Four strictly correlated electrons in a harmonic wire

On a continuous line, ρ is the density of oscillator levels of unit length, occupied by 1 in n = 0, 2 in n = 1 and 1 in n = 4. Pairs at distance d repel with w = exp(−d/5)/d. V is the least mean repulsion of any plan, a joint distribution of the four positions with density ρ.

Bounds on the repulsion are rounded outwards (lower ones down, upper ones up), but the terms of a sum to the nearest. Gaps come from the printed numbers.

Let N(x) be the mean number to the left of x. For falling, convex w, Seidl's plan is optimal (Colombo, De Pascale and Di Marino): draw t uniformly from (0, 1), and put the electrons where N(x) = t, t + 1, t + 2 and t + 3. It keeps the count in every interval as steady as whole numbers allow. Here the electrons' territories meet at x = −1.04, 0.00 and 1.04.

To bound its energy, cut t into K equal slices. Since w is convex, a pair's mean repulsion in a slice is at least w at its mean distance (Jensen), and at most the chord of w there, drawn across all distances that the positions' ranges allow (w at the least, if they are unbounded). For K = 5, with the chords from unrounded positions:
t | ranges of the positions | mean positions | repulsion ≥ | ≤
0 to 0.2 | −∞ to −2.40, −1.04 to −0.88, 0.00 to 0.26, 1.04 to 1.21 | −2.77, −0.96, 0.13, 1.12 | 0.3847 + 0.1931 + 0.1181 + 0.7377 + 0.3172 + 0.8287 ≥ 2.57 | 2.93
0.2 to 0.4 | −2.40 to −1.83, −0.88 to −0.71, 0.26 to 0.50, 1.21 to 1.43 | −2.13, −0.80, 0.38, 1.31 | 0.576 + 0.241 + 0.146 + 0.669 + 0.311 + 0.893 ≥ 2.83 | 3.02
0.4 to 0.6 | −1.83 to −1.43, −0.71 to −0.50, 0.50 to 0.71, 1.43 to 1.83 | −1.60, −0.61, 0.61, 1.60 | 0.829 + 0.291 + 0.165 + 0.642 + 0.291 + 0.829 ≥ 3.04 | 3.29
0.6 to 0.8 | −1.43 to −1.21, −0.50 to −0.26, 0.71 to 0.88, 1.83 to 2.40 | −1.31, −0.38, 0.80, 2.13 | 0.893 + 0.311 + 0.146 + 0.669 + 0.241 + 0.576 ≥ 2.83 | 3.02
0.8 to 1 | −1.21 to −1.04, −0.26 to 0.00, 0.88 to 1.04, 2.40 to ∞ | −1.12, −0.13, 0.96, 2.77 | 0.8287 + 0.3172 + 0.1181 + 0.7377 + 0.1931 + 0.3847 ≥ 2.57 | 2.93

Averaging over the slices, with the last upper bound standing for V in gap/V:
K | V ≥ | V ≤ | gap/V | time
1 | 2.65 | no bound | – | 0.02 s
2 | 2.73 | 4.97 | 80% | 0.03 s
5 | 2.768 | 3.038 | 9.7% | 0.06 s
20 | 2.7830 | 2.8036 | 0.74% | 0.2 s
100 | 2.78398 | 2.78554 | 0.056% | 1 s
500 | 2.784056 | 2.784227 | 0.0061% | 5 s

The dual certificate is the Kantorovich potential u, whose slope at x is the leftward force from the other electrons when one is at x. With u(−∞) = 0, uncertified and from unrounded positions:
x | ρ | N(x) | the others | u′ | u
−3 | 0.14 | 0.040 | −1.0, 0.1, 1.1 | 0.38 | 0.64
−2.5 | 0.35 | 0.165 | −0.9, 0.2, 1.2 | 0.56 | 0.87
−2 | 0.33 | 0.346 | −0.8, 0.4, 1.4 | 0.86 | 1.21
−1.5 | 0.63 | 0.549 | −0.6, 0.7, 1.7 | 1.40 | 1.78
−1 | 1.3 | 1.050 | −2.9, 0.1, 1.1 | 0.83 | 2.44
−0.5 | 0.88 | 1.603 | −1.4, 0.7, 1.8 | −0.33 | 2.55
0.5 | 0.88 | 2.397 | −1.8, −0.7, 1.4 | 0.33 | 2.55
1 | 1.3 | 2.950 | −1.1, −0.1, 2.9 | −0.83 | 2.44
1.5 | 0.63 | 3.451 | −1.7, −0.7, 0.6 | −1.40 | 1.78
2 | 0.33 | 3.654 | −1.4, −0.4, 0.8 | −0.86 | 1.21
2.5 | 0.35 | 3.835 | −1.2, −0.2, 0.9 | −0.56 | 0.87
3 | 0.14 | 3.960 | −1.1, −0.1, 1.0 | −0.38 | 0.64